The head of the 2 ← 0 band of ²⁰⁹Bi¹⁹F

For the ³Σ⁻ state of ²⁰⁹Bi¹⁹F, with electron spin ignored, let ρ = r/(2.041 Å) > 0 be the scaled bond length and z = 1 − 1/ρ. At rotational quantum number J, in cm⁻¹,

H_J = 0.2324(−d²/dρ² + J(J + 1)/ρ²) + V, V = 315300z² − 417000z³ − 137000z⁴ − 499000z⁵ + 11000000z⁶.

The constant B = 0.2324 belongs to the reduced mass 17.415 u. V was fitted to B3LYP/def2-TZVPP energies from 1.83 to 2.38 Å (rms error 1 cm⁻¹ about its unrounded minimum) and made to keep a single well outside that range; the rounded numbers define H_J.

Its eigenvalues are E(v, J), v = 0, 1, …. The R branch has lines R(J) = E(2, J + 1) − E(0, J). Find a J at which they stop rising and turn back, and prove it. All claims are about this model, not about experiment.

Bounds, including derived ones, are rounded outwards (lower ones down, upper ones up). Widths come from the rounded bounds, not all of which are printed.

An uncertified grid solution has rotational constants B₀ = 0.231703 and B₂ = 0.228903. With m = J + 1 the lines are then near 1067.80 + 0.460606m − 0.0028m², highest at J ≈ 81.3. The centrifugal term −4Dm³, with D = 0.2324²/315300 = 1.71×10⁻⁷, moves this to 78.9, and the grid's own lines peak at J = 79. A proof needs opposite signs for

R(79) − R(78) = E(2, 80) − E(2, 79) − E(0, 79) + E(0, 78),
R(80) − R(79) = E(2, 81) − E(2, 80) − E(0, 80) + E(0, 79).

Upper bounds alone decide neither. Sharp lower bounds up to v = 2 need a rough one on v = 3. Sturm's theorem gives V ≥ 236800z² on z < 1. This Kratzer potential has the exact levels 236800·(1 − g/n²), with g = 236800/0.2324 = 1018932.87 and n = v + ½ + √(g + (J + ½)²). Hence E(3, 78) ≥ 3042.4 (n = 1015.969814), E(3, 79) ≥ 3078.3 (n = 1016.047838), E(3, 80) ≥ 3114.6 (n = 1016.126844) and E(3, 81) ≥ 3151.4 (n = 1016.206830).

At J = 80, the 3 functions ρ^(1147.5 + k) exp(−1136ρ), k = 0, 1, 2, have Ritz values θ = 1764.353, 2291.818, 2814.448, rounded up. The residuals (H − θᵢ)φᵢ of the Ritz vectors have the Gram matrix

G ≈ [85.767, −28.343, 8.7230; −28.343, 345.33, −105.22; 8.7230, −105.22, 838.03].

The distances to 3114.6 are d = 1350.2, 822.78, 300.15. Lehmann's lower bounds are the eigenvalues of the matrix form of Temple's formula,

θᵢδᵢⱼ − Gᵢⱼ/√(dᵢdⱼ) ≈ [1764.289, 0.027, −0.014; 0.027, 2291.398, 0.212; −0.014, 0.212, 2811.656],

namely E(0, 80) ≥ 1764.288, E(1, 80) ≥ 2291.397 and E(2, 80) ≥ 2811.655.

The table's first two rows take their upper bounds from ρ^1147.5 to ρ^1149.5, times exp(−1136ρ), and each later row adds one power at either end. Widths of enclosures are relative to 2B = 0.4648, the spacing of lines near the band's origin. Bounds that are not printed are kept to 7 decimals. Lehmann's times leave out optimizing the Kratzer potential and the exponents.

lower bounds | width of E(0, 80) | width of E(2, 80) | R(79) − R(78) | R(80) − R(79) | time
Kratzer | 7670% | 34500% | [−196, 197] | [−196, 197] | 300 ms
Lehmann, 3 functions | 14% | 601% | [−2.9, 2.9] | [−2.9, 2.9] | 20 ms
Lehmann, 5 functions | 0.010% | 587% | [−2.8, 2.8] | [−2.8, 2.8] | 20 ms
Lehmann, 7 functions | 0.00034% | 0.92% | [−0.0039, 0.0047] | [−0.0099, −0.0013] | 30 ms
Lehmann, 9 functions | 2.2×10⁻⁵% | 0.014% | [0.00032, 0.00044] | [−0.00570, −0.00556] | 30 ms
Lehmann, 11 functions | 2.2×10⁻⁵% | 0.00077% | [0.0003817, 0.0003891] | [−0.0056287, −0.0056213] | 40 ms
Lehmann, 13 functions | 2.2×10⁻⁵% | 2.2×10⁻⁵% | [0.0003852, 0.0003856] | [−0.0056251, −0.0056247] | 50 ms

Both signs are first decided with 9 functions. The last row gives

J | E(0, J) | E(2, J + 1) | R(J)
78 | [1691.3095828, 1691.3095829] | [2777.6487173, 2777.6487174] | [1086.3391344, 1086.3391346]
79 | [1727.5794420, 1727.5794421] | [2813.9189619, 2813.9189620] | [1086.3395198, 1086.3395200]
80 | [1764.2996396, 1764.2996397] | [2850.6335346, 2850.6335347] | [1086.3338949, 1086.3338951]

So the R branch of ²⁰⁹Bi¹⁹F turns back at J = 79, about 18.5 cm⁻¹ above the band's origin. The rigid estimate 81.3 is 2 lines too late, and the corrected one, 78.9, names the right line.

Gaps and ratios use the printed bounds unless stated. Intermediate decimals and uncertified values are each rounded from full precision.